A stack of six layers of electrons and holes

Fermions with the Coulomb interaction fill parallel planes, each with density 1/(πr_s²) and a neutralizing background in that plane, with no tunnelling. In Hartree units, we bound the ground-state energy per particle, ε, for d = 5, 8 and 30.

Layer | Height z | Charge | r_s | Flavours | Principal masses
1 | 0 | −1 | 15 | 6 | 1, 5
2 | d | 1 | 20 | 1 | 0.5
3 | 3d | 1 | 10 | 2 | 5, 20
4 | 5d | −1 | 6 | 6 | 0.5, 4.5
5 | 6d | 1 | 15 | 4 | 1, 5
6 | 7d | −1 | 10 | 1 | 5

Bounds on ε are rounded outwards (lower ones down, upper ones up). Gaps and the trial's gain come from the printed numbers.

A layer with ν flavours has kinetic energy at least t = 1/(ν m r_s²), and its Fermi sea has the exchange energy −8/(3π√ν r_s), with m the masses' geometric mean and exchange reduced by the ellipse. From above, each layer is independently a sea, a polarized sea or a crystal (a polarized determinant of Gaussians on a triangular lattice). Let x be its share of the particles.

Layer | Share x | t | Exchange | Best state | Kinetic | Potential
1 | 16/213 | 0.000331 | −0.0222 | crystal | 0.00631 | −0.06753
2 | 9/213 | 0.00500 | −0.0424 | crystal | 0.00866 | −0.04871
3 | 36/213 | 0.000500 | −0.0583 | crystal | 0.00563 | −0.10597
4 | 100/213 | 0.00309 | −0.0537 | crystal | 0.03887 | −0.15279
5 | 16/213 | 0.000497 | −0.0272 | crystal | 0.00631 | −0.06753
6 | 36/213 | 0.00200 | −0.0849 | crystal | 0.00656 | −0.10409
So Σxt = 0.00215 and ε ≤ −0.0978.

From below (Onsager, Lieb–Narnhofer), smear each charge of layer i, and its background, over a ball of radius Rᵢ, and let zᵢⱼ be the layers' distances. By Newton's theorem that can only lower repulsion, and leaves attraction alone if Rᵢ + Rⱼ ≤ zᵢⱼ. The smeared energy is positive, once the self-energies 3x/(5R) are added. A sheet's potential is −2πn|z|, so unsmearing the backgrounds costs xᵢ⟨|zᵢⱼ + h − h′| − zᵢⱼ⟩/r_s,j² for each ordered pair of layers, h and h′ being heights in their balls. Within a layer that's 18xR/(35r_s²). For hollow shells 3/5 and 18/35 become 1/2 and 2/3.

d = 5 | 1 | 2 | 3 | 4 | 5 | 6
R | 2.84 | 2.16 | 6.45 | 3.55 | 1.45 | 3.55
R/r_s | 0.19 | 0.11 | 0.65 | 0.59 | 0.097 | 0.36
self-energy | 0.01587 | 0.01174 | 0.01572 | 0.07935 | 0.03108 | 0.02857
own background | 0.00049 | 0.00012 | 0.00561 | 0.02381 | 0.00025 | 0.00309
Opposite charges about touch for 1–2 (2.84 + 2.16 ≤ 5), 3–4 (6.45 + 3.55 ≤ 10), 4–5 (3.55 + 1.45 ≤ 5) and 5–6 (1.45 + 3.55 ≤ 5). No two layers' balls overlap. So ε ≥ 0.00215 − 0.18233 − 0.03337, which certifies −0.2136.

d = 8 | 1 | 2 | 3 | 4 | 5 | 6
R | 4.5 | 3.5 | 10.7 | 5.3 | 2.7 | 5.3
R/r_s | 0.30 | 0.18 | 1.1 | 0.88 | 0.18 | 0.53
self-energy | 0.01002 | 0.00724 | 0.00948 | 0.05315 | 0.01669 | 0.01913
own background | 0.00077 | 0.00019 | 0.00930 | 0.03555 | 0.00046 | 0.00461
Opposite charges about touch for 1–2 (4.5 + 3.5 ≤ 8), 3–4 (10.7 + 5.3 ≤ 16), 4–5 (5.3 + 2.7 ≤ 8) and 5–6 (2.7 + 5.3 ≤ 8). No two layers' balls overlap. So ε ≥ 0.00215 − 0.11571 − 0.05088, which certifies −0.1645.

d = 30 | 1 | 2 | 3 | 4 | 5 | 6
R | 14.3 | 15.7 | 10.8 | 6.5 | 16.2 | 10.8
R/r_s | 0.95 | 0.79 | 1.1 | 1.1 | 1.1 | 1.1
self-energy | 0.00315 | 0.00161 | 0.00939 | 0.04334 | 0.00278 | 0.00939
own background | 0.00246 | 0.00085 | 0.00939 | 0.04359 | 0.00278 | 0.00939
Opposite charges about touch for 1–2 (14.3 + 15.7 ≤ 30). No two layers' balls overlap. So ε ≥ 0.00215 − 0.06966 − 0.06846, which certifies −0.1360.

ε ≥ | d = 5 | d = 8 | d = 30
equal shells | −0.2266 (R = 2.5) | −0.1688 (R = 4) | −0.1493 (R = 6.6)
unequal shells | −0.1930 | −0.1591 | −0.1413
unequal balls | −0.2136 | −0.1645 | −0.1360
best gap/0.1000, the trial's gain over Σxt | 95% | 61% | 38%